Casimir bounds for Cu₆ as a triangular antiprism

All 6 sites are Cu²⁺ (s = 1/2). H = Σ J Sᵢ·Sⱼ over 12 bonds (model values, cm⁻¹):
J = 30 on 1–4, 1–5, 2–5, 2–6, 3–4, 3–6
J = 20 on 1–2, 4–5, 5–6
J = −10 on 1–3, 2–3, 4–6
Bound E₀, the lowest of its 64 energies, by splitting H into solvable pieces.

Bounds are rounded outwards (lower ones down, upper ones up). Gaps, the slack and its shares come from the printed numbers.

If H is a sum of pieces, E₀ is at least the sum of their lowest eigenvalues. S(A) sums the spins on the sites A, so S(A)² = Σ s(s+1) + 2Σ Sᵢ·Sⱼ. Two such spins of sizes a and b, coupled to c (written a ⊗ b → c), have S(A)·S(B) = [c(c+1) − a(a+1) − b(b+1)]/2. Images are under (1 2)(4 6).

Minimizing each bond, E₀ ≥ −3×20×(1/2)×(1/2 + 1) − 3×10×(1/2)×(1/2) − 6×30×(1/2)×(1/2 + 1) = −187.5. That would need S₅·S(1,2,4,6) = −4×0.75 = −3, below its minimum −1.5.

A star is a site with some of its neighbours. A linear program shares the couplings among stars:
  10 S₁·S(2,4,5) ≥ −10×(1/2)×(3/2 + 1) = −12.5; likewise S₂·S(1,5,6)
  20 S₄·S(1,3,5) ≥ −20×(1/2)×(3/2 + 1) = −25; likewise S₆·S(2,3,5)
  10 S₃·S(4,6) ≥ −10×(1/2)×(1 + 1) = −10
  20 S₅·S(1,2) ≥ −20×(1/2)×(1 + 1) = −20
  −10 S₁·S₃ ≥ −10×(1/2)×(1/2) = −2.5; likewise S₂·S₃
  −10 S₄·S₆ ≥ −10×(1/2)×(1/2) = −2.5
Pairs in several pieces get their full J: 2×10 = 20 on 1–2; 20 + 10 = 30 on 1–4, 1–5, 3–4 (and pairs equivalent by symmetry). So E₀ ≥ −2×12.5 − 2×25 − 10 − 20 − 2×2.5 − 2.5 = −112.5. No weights do better: ⟨Sᵢ·Sⱼ⟩ = −0.25 on 1–2, 4–5, 5–6; 0.25 on 1–3, 2–3, 4–6; −0.5 on 1–4, 1–5, 2–5, 2–6, 3–4, 3–6 obeys all such inequalities at this energy. But it makes S(1,2,5)² = 2.25 + 2×(−0.25 − 2×0.5) = −0.25, below its minimum 0.75.

Adding triangles:
  5 S₁·S(2,4) ≥ −5×(1/2)×(1 + 1) = −5; likewise S₂·S(1,6)
  5 S(1,2,5)² ≥ 5×(1/2)×(3/2) = 3.75
  10 S(1,4,5)² ≥ 10×(1/2)×(3/2) = 7.5; likewise S(2,5,6)²
  25 S₃·S(4,6) ≥ −25×(1/2)×(1 + 1) = −25
  5 S₄·S(1,3) ≥ −5×(1/2)×(1 + 1) = −5; likewise S₆·S(2,3)
  −10 S₁·S₃ ≥ −10×(1/2)×(1/2) = −2.5; likewise S₂·S₃
  −10 S₄·S₆ ≥ −10×(1/2)×(1/2) = −2.5
Pairs in several pieces get their full J: 10 + 2×5 = 20 on 1–2; 20 + 2×5 = 30 on 1–4; 20 + 10 = 30 on 1–5; 25 + 5 = 30 on 3–4 (and pairs equivalent by symmetry). Subtract the squares' s(s+1) terms, 75×0.75 = 56.25. So E₀ ≥ −2×5 + 3.75 + 2×7.5 − 25 − 2×5 − 2×2.5 − 2.5 − 56.25 = −90. Bicliques such as S(1,6)·S(2,3,4,5) gain nothing.

S(A)², S(B)² and S(A)·S(B) commute, so mixed pieces are solvable too, bonded or not:
  5 S(1,2,5)² ≥ 5×(1/2)×(3/2) = 3.75
  5 S(1,3,4)² ≥ 5×(1/2)×(3/2) = 3.75; likewise S(2,3,6)²
  10 S(1,4,5)² ≥ 10×(1/2)×(3/2) = 7.5; likewise S(2,5,6)²
  −20 S₃·S(1,2) + 5 S(1,2)² is least at 1/2 ⊗ 1 → 3/2: −20×0.5 + 5×2 = 0
  10 S(3,4,6)² ≥ 10×(1/2)×(3/2) = 7.5
  −30 S₄·S₆ ≥ −30×(1/2)×(1/2) = −7.5
Pairs in several pieces get their full J: 2×10 = 20 on 1–2; 10 − 20 = −10 on 1–3; 20 + 10 = 30 on 1–4, 1–5, 3–4; 20 − 30 = −10 on 4–6 (and pairs equivalent by symmetry). Subtract the squares' s(s+1) terms, 145×0.75 = 108.75. So E₀ ≥ 3.75 + 2×3.75 + 2×7.5 + 7.5 − 7.5 − 108.75 = −82.5.

Any state's mean energy bounds E₀ from above. A collinear state with 4, 5, 6 down frustrates 1–2, 4–5, 5–6 and gives −6×7.5 − 3×2.5 + 3×5 = −37.5. In a coupled state Sᵢ acts as gᵢS(A) (projection theorem), with g = 1 at first. Joining A to B adds the energy K times the product S(A)·S(B), where K = Σ J gᵢgⱼ over the bonds between them:
  Align S(1,2) to 1: g = 1/2, inner bonds 20×0.25 = 5.
  Align S(4,6) to 1: g = 1/2, inner bonds −10×0.25 = −2.5.
  S(1,2) with S₅, 1 ⊗ 1/2 → 1/2: product (0.75 − 2 − 0.75)/2 = −1, K = 2×30×(1/2) = 30, energy −30; g scales by (2 − 1)/0.75 = 4/3 and −1/3.
  S₃ with S(4,6), 1/2 ⊗ 1 → 1/2: product (0.75 − 0.75 − 2)/2 = −1, K = 2×30×(1/2) = 30, energy −30; g scales by (0.75 − 1)/0.75 = −1/3 and 4/3.
  S(1,2,5) with S(3,4,6), 1/2 ⊗ 1/2 → 0: product (0 − 0.75 − 0.75)/2 = −0.75, K = −2×10×(−1/3)×(2/3) + 2×30×(2/3)×(2/3) + 2×20×(−1/3)×(2/3) = 200/9, energy −50/3.
So E₀ ≤ 5 − 2.5 − 2×30 − 50/3 = −445/6, with S = 0.

method | certified E₀ | relative gap to −78.0234
12 bonds | ≥ −187.500 | 140%
+ 66 stars | ≥ −112.500 | 44%
+ 8 triangles | ≥ −90.000 | 15%
+ 30 bicliques | ≥ −90.000 | 15%
8 pieces as above | ≥ −82.500 | 5.7%
SDP, ⟨O†O⟩ ≥ 0 for O linear in the spins (9 moments, <0.1 s) | ≥ −114.170 | 46%
SDP, O quadratic (34 moments, <0.1 s) | ≥ −78.0235 | <0.001%
collinear | ≤ −37.500 | 52%
coupled | ≤ −74.166 | 4.9%
diagonalization (blocks ≤ 9, <0.1 s) | −78.0235 to −78.0234 | 0

Uncertified ⟨Sᵢ·Sⱼ⟩, averaged over images, in the ground state (coupled state in brackets): 0.195 (0.250) on 1–2, 0.195 (0.167) on 1–3, −0.466 (−0.333) on 1–4, −0.466 (−0.500) on 1–5, −0.466 (−0.500) on 3–4, 0.195 (0.167) on 4–5, 0.195 (0.250) on 4–6. The last split's slack, −78.0234 + 82.5 = 4.4766, divides among its pieces by how far their means in that state (from unrounded correlations) exceed their minima:
piece | mean | minimum | share with images
−20 S₃·S(1,2) + 5 S(1,2)² | 1.64 | 0 | 37%
−30 S₄·S₆ | −5.86 | −7.5 | 37%
10 S(1,4,5)² | 7.76 | 7.5 | 12%
5 S(1,3,4)² | 3.88 | 3.75 | 6%
10 S(3,4,6)² | 7.76 | 7.5 | 6%
5 S(1,2,5)² | 3.88 | 3.75 | 3%
Rounding makes the shares total 101%.

Diagonalization finds S = 0 for the ground state. It puts other total spins, led by 1, above −58.395, so at least 19.6284 cm⁻¹ higher.